Smearing bounds for a quantum plasma of two species

Point charges Z fill space on a rigid background of charge density −3/(4πr_s³), with Coulomb forces, in Hartree units. We bound the ground-state energy per particle, ε, at r_s = 0.03, 0.15, 1.5 and 5.

Species | Fixed share | Z | Mass | Statistics
A | 0.2 | 4 | 1 | Fermi, four flavours
B | 0.8 | 5 | 4 | Bose

Bounds are rounded outwards (lower ones down, upper ones up) unless marked ≈, and each species' trial energy is rounded up. Gaps come from the printed numbers.

Following Lieb and Narnhofer, smear each charge over a radius R, with a share Q(y) of it within yR. By Newton's theorem that lowers the repulsion, and with the self-energies Z²α/R added the electrostatic energy is positive. Here α = (1 + ∫₀¹Q²/y² dy)/2. The background costs ZβR²/(2r_s³) more, with β = ∫₀¹y² dQ. The best R = r_s∛(Zα/β) bounds the potential energy by −cZ^(5/3)/r_s, where c = (3/2)∛(α²β).

(a) The density ∝ (1 + 5y³)(1 − y²)/y has Q = (14/15)y² − (7/15)y⁴ + (28/15)y⁵ − (4/3)y⁷, so Q²/y² = (196/225)y² − (196/225)y⁴ + (784/225)y⁵ + (49/225)y⁶ − (952/225)y⁷ + (784/225)y⁸ + (56/45)y⁹ − (224/45)y¹⁰ + (16/9)y¹². Then 2α = 1 + 196/675 − 196/1125 + 392/675 + 7/225 − 119/225 + 784/2025 + 28/225 − 224/495 + 16/117 = 2019703/1447875, and β = 7/15 − 14/45 + 4/3 − 28/27 = 61/135. So ∛(α/β) = 1.156 and c ≤ 0.9053.

(b) The density ∝ y²(1 + 4y²)(1 − y) has Q = (21/11)y⁵ − (35/22)y⁶ + (60/11)y⁷ − (105/22)y⁸, so Q²/y² = (441/121)y⁸ − (735/121)y⁹ + (11305/484)y¹⁰ − (4305/121)y¹¹ + (10875/242)y¹² − (6300/121)y¹³ + (11025/484)y¹⁴. Then 2α = 1 + 49/121 − 147/242 + 11305/5324 − 1435/484 + 10875/3146 − 450/121 + 735/484 = 83913/69212, and β = 15/11 − 105/88 + 140/33 − 42/11 = 157/264. So ∛(α/β) = 1.006 and c ≤ 0.9036.

(c) The density ∝ y³(1 + 3y²)(1 − y²)² has Q = 4y⁶ + 3y⁸ − 12y¹⁰ + 6y¹², so Q²/y² = 16y¹⁰ + 24y¹² − 87y¹⁴ − 24y¹⁶ + 180y¹⁸ − 144y²⁰ + 36y²². Then 2α = 1 + 16/11 + 24/13 − 29/5 − 24/17 + 180/19 − 48/7 + 36/23 = 47247104/37182145, and β = 3 + 12/5 − 10 + 36/7 = 19/35. So ∛(α/β) = 1.054 and c ≤ 0.9044.

The uniform ball has α = β = 3/5 and c = 9/10, the best of these. Here ⟨Z^(5/3)⟩ = 0.2 × 10.079 + 0.8 × 14.620 = 13.712, which one radius for all would raise to ∛(⟨Z²⟩²⟨Z⟩) = ∛(23.2² × 4.8) = 13.722. Ideal Fermi seas bound the kinetic energy by (0.2 × 0.083660)/r_s² ≈ 0.016732/r_s². From above, fermions take the best of a Fermi sea, a polarized one and a polarized determinant of Gaussians on a bcc lattice while bosons take a Bogoliubov state or a bcc crystal of Gaussians. The species are either mixed but independent, or apart in neutral domains, and the table has each one's energy per particle.

r_s | 0.03 | 0.15 | 1.5 | 5
ε ≥, uniform balls of one radius | −393.1 | −81.59 | −8.226 | −2.470
ε ≥, (a) | −395.2 | −82.02 | −8.269 | −2.483
ε ≥, (b) | −394.5 | −81.86 | −8.253 | −2.478
ε ≥, (c) | −394.8 | −81.94 | −8.260 | −2.480
ε ≥, uniform balls with R ∝ ∛Z | −392.8 | −81.53 | −8.220 | −2.468
A mixed | 25.8 (sea) | −11.97 (polarized) | −2.646 (crystal) | −0.884 (crystal)
B mixed | −153.9 (Bogoliubov) | −55.71 (crystal) | −7.383 (crystal) | −2.328 (crystal)
ε ≤, mixed | −117.9 | −46.96 | −6.435 | −2.039
A apart | 184.8 (sea) | −12.15 (sea) | −4.384 (crystal) | −1.537 (crystal)
B apart | −163.1 (Bogoliubov) | −58.41 (crystal) | −7.819 (crystal) | −2.469 (crystal)
ε ≤, apart | −93.5 | −49.15 | −7.132 | −2.282
best gap/(0.9⟨Z^(5/3)⟩/r_s) | 67% | 39% | 13% | 7.5%